Is there a gap in a qubit chain with the moves 010 ↔ 101, 011 ↔ 100 and 110 ↔ 111?

Each site of an infinite chain has the states |0⟩, |1⟩, and H = Σhᵢ, where hᵢ acts on 3 consecutive sites as P₁ + P₂ + P₃ + P₄, with orthogonal projectors on
P₁: 3|010⟩ − 2|101⟩
P₂: 3|011⟩ − |100⟩
P₃: |110⟩ + 2|111⟩
P₄: |001⟩
Bound Δ, the infimum of the positive spectrum over all finite defects and domain walls between zero-energy states.

All bounds are rounded outwards (lower ones down, upper ones up). The percentage width comes from the printed bounds, as does the percentage after “at least”, which is rounded down.

Up to period 3, the repeating pattern on which no term acts is 0.

Upper bounds. H maps a finite defect in such patterns only to other shapes and positions of it, and any positive level among these is at least Δ (z is the Bloch phase per step, tried at ±1). A search of hundreds of defects for low levels gave this example:
- …000 10101011 000… reaches more than 1000 shapes. Keeping 3, 10, 40, 200, 1000 of them, always adding the narrowest neighbour (widths up to 8, 8, 8, 9, 11), and minimizing ⟨H²⟩/⟨H⟩, which ignores zero modes, gives Δ ≤ 3.23, 1.436, 1.415, 1.415, 1.415, the last at z = 1.

On 4 sites, h₁+h₂ splits the strings on which it acts into connected classes:
0001: 1
the 10 strings connected to 0010: eigenvalues 0.00488, 0.0743, 0.533, 0.575, …
0110 0111 1000 1001: [[11,4,−3,0], [4,17,0,−3], [−3,0,1,0], [0,−3,0,11]]/10, characteristic polynomial 500x⁴ − 2000x³ + 2500x² − 1000x + 9, eigenvalues 0.00921, 0.865, 1.14, 1.99

On 5 sites, h₁+h₂+h₃ has these classes:
00001: 1
the 30 strings connected to 00010: eigenvalues 0.0135, 0.0381, 0.253, 0.559, …

A short certificate, checked exactly, is M = 0.05{h₁,h₂} + 0.1{h₂,h₃} + 0.85{h₃,h₄} + 0.1{h₁,h₃} + 0.9{h₂,h₄} + {h₁,h₄} + ΣᵢΣ_P aᵢ(P) Pᵢ ≥ 0, where h = ΣP:
projector | a₁, a₂, a₃, a₄ | 1 − Σa
P₁ | 0.05, 0.15, 0.7, −0.61 | 0.71
P₂ | 0.15, 0.3, 0.23, −0.39 | 0.71
P₃ | 0.35, 0.5, 0.3, −0.86 | 0.71
P₄ | −0.05, 0.16, −0.07, 0.25 | 0.71
The anticommutators have total weight 1 at each distance up to 3, as in H², and farther terms commute and have products ≥ 0. So the translates of M add up to at most H² − 0.71H, and Δ ≥ 0.71.

Lower bounds. Let εₘ be the least nonzero level of m consecutive terms with open ends. Terms more than 2 apart commute, so their products are ≥ 0, and ‖h‖ ≤ 1. Squaring the block and adding its translates, as Knabe did, then gives Δ ≥ (mεₘ − 2²)/(m − 2), which no length below makes positive. More flexibly, a semidefinite program makes Σᵢⱼhᵢhⱼ/(m − |i − j|) − γΣhᵢ/m + Y⊗1 − 1⊗Y ≥ 0 on the block, where Y acts on the excited states of m − 1 terms, within each class of strings that they connect. Over all translates Y cancels and only distant products are missing, so H² ≥ γH and Δ ≥ γ.
m | largest matrix | εₘ ≥ | in the class of | unknowns in Y | γ | seconds
3 | 30 | 0.0135 | 00010 | 66 | 0.429 | 0.03
4 | 62 | 0.0141 | 000010 | 466 | 1.29 | 0.1
5 | 126 | 0.0143 | 0000010 | 1954 | 1.396 | 2
6 | 254 | 0.0143 | 00000010 | 8002 | 1.402 | 57

What mattered at m = 5. Each version of that inequality is limited by a worst block state (uncertified), whose products at distance 0, 1, … add up to about the best γ, in units of its energy. With Y = 0 it has 38, 35, 24, 3, <1% of its energy on successive terms, whereas Y forces equal shares.
version | % of its energy in the leading parts of h | products by distance | γ
Y = 0 | P₂: 45, P₃: 40, P₁: 13, P₄: 2 | 1.000, −0.839, −0.551, 0.075, 0.018 | none
no products beyond distance 2 | P₂: 41, P₄: 28, P₁: 18, P₃: 13 | 1.000, −0.032, −0.139 | 0.829
full | P₄: 72, P₁: 22, P₂: 5, P₃: 1 | 1.000, 0.441, −0.193, 0.121, 0.028 | 1.396

So 1.402 ≤ Δ ≤ 1.415, a width of 0.92% of the upper bound. The level ε₆ ≤ 0.0144, with 41, 37, 18, 3, 1, <1% of its energy on successive terms, lies at least 98% below Δ: the ends put it inside the bulk gap.